Delsarte–Yudin and Cohn–Woo three-point bounds for 67 particles on the sphere S¹⁴ with the long-range repulsion −r^(3/2)

N = 67 classical particles lie on the unit sphere in ℝ¹⁵, and r is the chord between two. The energy E sums −r^(3/2) over all 2211 pairs, and E₀ is its minimum.

Bounds are rounded outwards (lower ones down, upper ones up). The percentages that pairs and triples leave or close come from the printed bounds.

With t = x·y = 1 − r²/2, a pair has f(t) = −(2 − 2t)^(3/4). The zonal polynomials of S¹⁴ are P₁ = t, P₂ = (15t² − 1)/14, P₃ = (17t³ − 3t)/14, P₄ = (323t⁴ − 102t² + 3)/224, … By the addition theorem, each structure factor S_k = 1 + (2/67) Σ_pairs P_k(t) is a sum of squares. For h = Σ c_k P_k,
E = 2244.5 c₀ − 33.5 h(1) + Σ_pairs (f − h) + 33.5 Σ_(k≥1) c_k S_k,
so E₀ ≥ 2244.5 c₀ − 33.5 h(1) if h ≤ f and c₁, c₂, … ≥ 0.

Where should h touch f? The uniform moments are ⟨t^j⟩ = 0, 1/15, 0, 1/85, … If S₁ to S_m vanished, a particle's 66 partners would have Σ t^j = 67⟨t^j⟩ − 1 = −1, 52/15, −1, −18/85, … up to j = m. Rule m, the Gauss or Radau quadrature for these sums, puts w partners at each root t of a polynomial. As f's derivatives are nonnegative, its Hermite interpolant there is an h ≤ f. Each has c_k ≥ 0, and proves E₀ ≥ 33.5 Σ w f. The last column is the rule's own 1 + Σ w P_(m+1)(t), which no real configuration can make negative. All entries are calculated from the unrounded t and w.
m | polynomial | t (w) | f(t) | lower bound | S_(m+1)
1 | 66t + 1 | −0.015 (66) | −1.701 | −3760.7 | −3.7
2 | (t + 1)(975t − 37) | −1 (3.38), 0.038 (62.62) | −2.828, −1.634 | −3747.24 | −2.9
3 | 765t² + 210t − 37 | −0.396 (17.46), 0.122 (48.54) | −2.160, −1.525 | −3744.1485 | 0.94
At m = 4 the rule needs w = −2.5 at t = −1. Rule 3 has S₅ = 1.5, S₆ = 0.99, S₇ = 0.83, S₈ = 1.0, S₉ = 1.1, and nothing negative up to k = 16, so by duality those degrees add nothing.

For an explicit h of degree 3, round the nodes to −0.4, −0.4, 0.1, 0.1 (doubled where h is tangent). Calculated unrounded and shown to 7 decimals, f's divided differences are
order 0: −2.1645545, −2.1645545, −1.554012, −1.554012
order 1: 1.1595828, 1.2210849, 1.29501
order 2: 0.1230043, 0.1478503
order 3: 0.0496919
h = −2.1645545 + 1.1595828(t + 0.4) + 0.1230043(t + 0.4)² + 0.0496919(t + 0.4)²(t − 0.1)
= −1.6818358 + 1.2619615t + 0.1577886t² + 0.0496919t³
= −1.6713165 + 1.2707307 P₁ + 0.1472694 P₂ + 0.0409228 P₃.
Here f − h = (t + 0.4)²(t − 0.1)² f⁽⁴⁾(ξ)/24 ≥ 0, h(1) = −0.212394 and E₀ ≥ −3744.155.

Could real particles follow rule 3? Call its shells A, B. The polynomials ℓ_a = Σ ℓ_ak P_k that are 1 on shell a and 0 on the others are 0.2353 − 1.9287 P₁, 0.7647 + 1.9287 P₁. Sums of their products would be uniform averages, so a pair in shell c, at t, would carry 67 Σ ℓ_ak ℓ_bk P_k(t)/n_k − ℓ_a(1)δ_bc − ℓ_b(1)δ_ac triangles with the other sides a and b, where n_k = 1, 15 counts harmonics. The table uses the unrounded t and ℓ.
ab on c | Gram determinant | count
AA on A | 0.404 | 0.508
AB on A | 0.709 | 15.949
BB on A | 0.801 | 32.594
AA on B | 0.709 | 5.736
AB on B | 0.801 | 11.721
BB on B | 0.959 | 35.822
The counts aren't all integers. About one particle, each of its B partners would see others at azimuthal cosines −0.418 (×11.721), 0.109 (×35.822), so (from the unrounded values) their structure factors on S¹³ would start 0, 0, 0.24, 1.05, 1.39, 0.95.

For three distinct particles x, y, z let u = x·y, v = x·z, p = y·z − uv and q = (1 − u²)(1 − v²). The zonal polynomials of the azimuths about x become Q₀ = 1, Q₁ = p, Q₂ = (14p² − q)/13, Q₃ = (16p³ − 3pq)/13, Q₄ = (96p⁴ − 32p²q + q²)/65, Q₅ = (24p⁵ − 12p³q + pq²)/13, … Averaged over triples, M_k[i, j] = 65⟨u^i v^j Q_k⟩ + ⟨u^(i+j) (1 − u²)^k⟩ is positive semidefinite, by the same addition theorem, and the Gram determinant requires q ≥ p². A semidefinite program adds this up to total degree D, and interval arithmetic verifies its bound.
D | moments | nearest shells t (w) with w > 0.06, uncertified | lower bound | seconds
6 | 22 | −0.4 (17.5), 0.12 (48.5) | no gain | 0.2
8 | 40 | −0.4 (17.5), 0.12 (48.5) | no gain | 0.4
10 | 66 | −0.4 (17.5), 0.12 (48.5) | no gain | 0.3
12 | 101 | −0.4 (17.5), 0.12 (48.5) | no gain | 1.9

The best of 203 numerical descents has, numerically, 20 kinds of site, with t from −0.631 to 0.303. Its verified energy gives −3744.1485 ≤ E₀ ≤ −3744.0937. Random positions average −3694.09, so the correlation energy (the amount that the upper bound saves) is 50.00. Pairs alone leave 0.11% of the correlation energy. Triples close 0% of that at D = 6, 0% at D = 8, 0% at D = 10 and 0% at D = 12, leaving 0.11%.